Two spin-½ fermions in a lattice of three wells, in one dimension

Two spin-½ fermions (ħ = m = 1) move in the continuum between hard walls at x = ±3, in the potential v(x) = −cos(πx). They have the Gaussian repulsion w(r) = exp(−r²). E is the lowest singlet, and E′ the lowest triplet.

Bounds, including those on one-particle levels and Onsager's cost, are rounded outwards (lower ones down, upper ones up). Gaps come from the printed numbers.

The lowest one-particle levels are:
orbital | free wavenumber | energy to first order in v | certified at least
1 | (1/6)π | 0.137 + 0 | 0.025
2 | (1/3)π | 0.548 + 0 | 0.379
3 | (1/2)π | 1.234 − 0.500 | 0.709
4 | (2/3)π | 2.193 + 0 | 2.310
Dropping w gives E ≥ 2 × 0.025 = 0.050.

Onsager: w is positive definite, so the two particles with countercharges 0.6 and 0.6 at −1.25 and 1.25 have energy ≥ 0, self-terms included. In place of their repulsion, v gains 0.6w(|x + 1.25|) + 0.6w(|x − 1.25|), at a cost of ½(2 + 0.6² + 0.6²)w(0) + 0.36w(2.5) ≤ 1.361. The new levels give E ≥ 2 × 0.405 − 1.361 = −0.551, worse than dropping w.

A preliminary trial state gives E ≤ 0.34. Bazley's inequality w ≥ P[P(w + c)⁻¹P]⁻¹P − c holds for any projection P and shift c > 0. If P keeps the orbital products with energy under the cutoff 0.34 + c, all others stay at or above 0.34, and a finite matrix gives the bound. For the orbitals (1,1) alone, ⟨w⟩ ≈ 0.412 would become 1/1.898 − 0.3 ≈ 0.227 at c = 0.3. The cutoff 0.64 keeps (1,1) and (1,2), where 1/(w + 0.3) ≈ [[1.898, 0], [0, 1.948]]. From unrounded entries and orbital energies, H becomes [[0.2785, 0], [0, 0.6184]], which gives 0.278. The final trial state's main configurations in the first eight orbitals have these uncertified weights.
orbitals | energy | in that matrix's lowest state | in the final trial state
(1,1) | 2 × 0.025 = 0.050 | 1.0000 | 0.8550
(1,3) | 0.025 + 0.709 = 0.734 | left out | 0.0741
(2,2) | 2 × 0.379 = 0.758 | left out | 0.0611
(3,3) | 2 × 0.709 = 1.418 | left out | 0.0086
(2,4) | 0.379 + 2.310 = 2.689 | left out | 0.0009
(4,4) | 2 × 2.310 = 4.620 | left out | 0.0003
all others | – | under 0.0005 | under 0.0005

Rayleigh–Ritz gives upper bounds, and gaps are relative to w's effect, 0.285.
c | cutoff | states | lower | upper | gap | time
0.3 | 0.64 | 2 | 0.27 | 0.47 | 70% | 80 ms
3 | 3.34 | 9 | 0.3345 | 0.3369 | 0.84% | 80 ms
10 | 10.34 | 29 | 0.335279 | 0.335296 | 0.0060% | 50 ms
At the fixed cutoff 3.34, c = 0.15 gives 0.31682, c = 1.5 gives 0.33267, c = 3 gives 0.33458 and c = 3.3 gives only the omitted states' 3.34 − 3.3 = 0.04. Altogether 0.335279 ≤ E ≤ 0.335296.

The same method encloses the other state.
state | bound without w | main orbitals and weight | lower | upper | minus E
lowest triplet | 0.404 | (1,2), 99% | 0.4584824 | 0.4584828 | [0.1231864, 0.1232038]

Other repulsions give:
w | E | E′ − E
0.1 exp(−r²) | [0.09150, 0.09151] | [0.31969, 0.31971]
0.25 exp(−r²) | [0.14618, 0.14619] | [0.27386, 0.27388]
0.5 exp(−r²) | [0.22390, 0.22391] | [0.20997, 0.21000]
1.5 exp(−r²) | [0.40506, 0.40507] | [0.07455, 0.07457]